Counting the bound states of the Lorentzian-screened Coulomb potential

In the continuum in three dimensions, H = −½∇² + V(r) in atomic units, with V(r) = −1/(r(1 + 0.004r²)). For E = 0, −0.03 and −0.09, limit the number N(ℓ) of levels below E with angular momentum ℓ, and the total Σ(2ℓ + 1)N(ℓ).

Limits and their constants are rounded outwards to the digits shown (lower ones down, upper ones up), before being turned into whole counts. The tables' limits and the percentages come from the printed numbers.

In t = ln r, N(ℓ) counts the levels of −d²/dt² − q below −λ², where λ = ℓ + ½ and q = r²(E − V)/0.5. At E = 0, q = 500r/(250 + r²), which peaks at r ≈ 16. As q ≤ 15.82 ≤ 4.5², only ℓ ≤ 3 can count (Hardy). Each nodal interval needs its own share of ∫q₊^p dt, where q₊ = max(q, 0) (Bargmann for p = 1, otherwise Glaser–Martin–Grosse–Thirring):
∫q₊ dt = 5π√10 ≈ 49.673, times 1/2, gives N ≤ 24.84/λ
∫q₊² dt = 500, times 3/16, gives N ≤ 93.75/λ³
∫q₊⁴ dt = 250000/3 ≈ 83333, times 945/8192, gives N ≤ 9614/λ⁷
∫√q₊ dt ≈ 20.852, times 2/π, gives N ≤ 13.28, as V is monotonic (Calogero–Cohn)
Solvable wells in t, with y ∝ r^b, give both limits. Pöschl and Teller's c + Ay/(1 + y)² has ⌈(√(A + b²/4) − 2√(λ² − c))/b − ½⌉ levels. A negative count means none. Interval arithmetic proves:
(a) Aimed at ℓ = 0, y = (r/16)^(5/4) allows q ≥ 56y/(1 + y)², so N ≥ ⌈5.507 − 8λ/5⌉.
(b) Aimed at ℓ = 2, y = (r/16)^(3/2) allows q ≤ 2.01 + 56y/(1 + y)², so N ≤ ⌈4.514 − 4√(λ² − 2.01)/3⌉ for λ² > 2.01.
(c) Aimed at ℓ = 0, y = (r/16)^(5/4) allows q ≤ 0.18 + 64y/(1 + y)², so N ≤ ⌈5.920 − 8√(λ² − 0.18)/5⌉.
The table has the three integral limits that depend on λ, which are to be rounded down, and the lettered ones, which are to be rounded up. Then come the range that all the limits prove, Calogero and Cohn's included, and the true N from a validated node count.
ℓ | p=1 | p=2 | p=4 | (a) | (b) | (c) | proved | N
0 | 49.7 | 750 | 1240000 | 4.70 | none | 5.50 | 5–6 | 6
1 | 16.6 | 27.8 | 563 | 3.10 | 3.87 | 3.62 | 4 | 4
2 | 9.94 | 6.00 | 15.8 | 1.50 | 1.77 | 1.98 | 2 | 2
3 | 7.10 | 2.19 | 1.50 | −0.10 | 0.25 | 0.37 | 0–1 | 1
The total, 35, is bracketed by 5 + 12 + 10 = 27 and 6 + 12 + 10 + 7 = 35. For ℓ ≤ 3, Bargmann alone allows 191, and all the integrals 89. Numerically, as λ rises from ½, N drops at λ ≈ 0.59167, 1.13664, 1.71287, 2.32249, 2.96650 and 3.64469. These have Σλ ≈ 12.37486 and Σλ³ ≈ 93.74923, which are 50% and 99.999% of their Lieb–Thirring limits, 24.84 and 93.75.

At E = −0.03, q = 2r/(1 + 0.004r²) − 0.06r², which peaks at r ≈ 7.9 and vanishes at 16.2. As q ≤ 8.9 ≤ 3.5², only ℓ ≤ 2 can count. The integrals are about 17.347, 102.66666, 5573.0 and 9.1796, so N ≤ 8.674/λ, 19.25/λ³, 642.9/λ⁷ and 5.85.
Morse's c + A(2y − y²) has ⌈(√A − √(λ² − c))/|b| − ½⌉ levels.
(a) Aimed at ℓ = 0, y = r/7.9 allows q ≥ −0.03 + 8.2(2y − y²), so N ≥ ⌈2.363 − √(λ² + 0.03)⌉.
(b) Aimed at ℓ = 2, y = (r/7.5)^(5/2) allows q ≤ 3.38 + 22.8y/(1 + y)², so N ≤ ⌈1.475 − 4√(λ² − 3.38)/5⌉ for λ² > 3.38.
(c) Aimed at ℓ = 0, y = (r/7.3)^(3/4) allows q ≤ 9.1(2y − y²), so N ≤ ⌈3.523 − 4λ/3⌉.
ℓ | p=1 | p=2 | p=4 | (a) | (b) | (c) | proved | N
0 | 17.4 | 154 | 82300 | 1.83 | none | 2.86 | 2–3 | 2
1 | 5.79 | 5.71 | 37.7 | 0.85 | none | 1.53 | 1–2 | 1
2 | 3.47 | 1.24 | 1.06 | −0.15 | 0.12 | 0.19 | 0–1 | 0
The total, 5, is bracketed by 2 + 3 = 5 and 3 + 6 + 5 = 14.

At E = −0.09, q = 2r/(1 + 0.004r²) − 0.18r², which peaks at r ≈ 4.4 and vanishes at 8.58. As q ≤ 4.69 ≤ 2.5², only ℓ ≤ 1 can count. The integrals are about 9.0967, 28.237, 423.01 and 6.6512, so N ≤ 4.549/λ, 5.295/λ³, 48.80/λ⁷ and 4.24.
(a) Aimed at ℓ = 1, y = r/4.4 allows q ≥ −0.62 + 5.3(2y − y²), so N ≥ ⌈1.802 − √(λ² + 0.62)⌉.
(b) Aimed at ℓ = 0, y = r/4.1 allows q ≥ −0.04 + 4.3(2y − y²), so N ≥ ⌈1.573 − √(λ² + 0.04)⌉.
(c) Aimed at ℓ = 1, y = r/4.8 allows q ≤ 0.67 + 4.1(2y − y²), so N ≤ ⌈1.525 − √(λ² − 0.67)⌉ for λ² > 0.67.
(d) Aimed at ℓ = 0, y = r/5.6 allows q ≤ 0.03 + 5.5(2y − y²), so N ≤ ⌈1.846 − √(λ² − 0.03)⌉.
ℓ | p=1 | p=2 | p=4 | (a) | (b) | (c) | (d) | proved | N
0 | 9.10 | 42.4 | 6250 | 0.86 | 1.03 | none | 1.38 | 2 | 2
1 | 3.04 | 1.57 | 2.86 | 0.10 | 0.05 | 0.27 | 0.36 | 1 | 1
The total is exactly 2 + 3 = 5.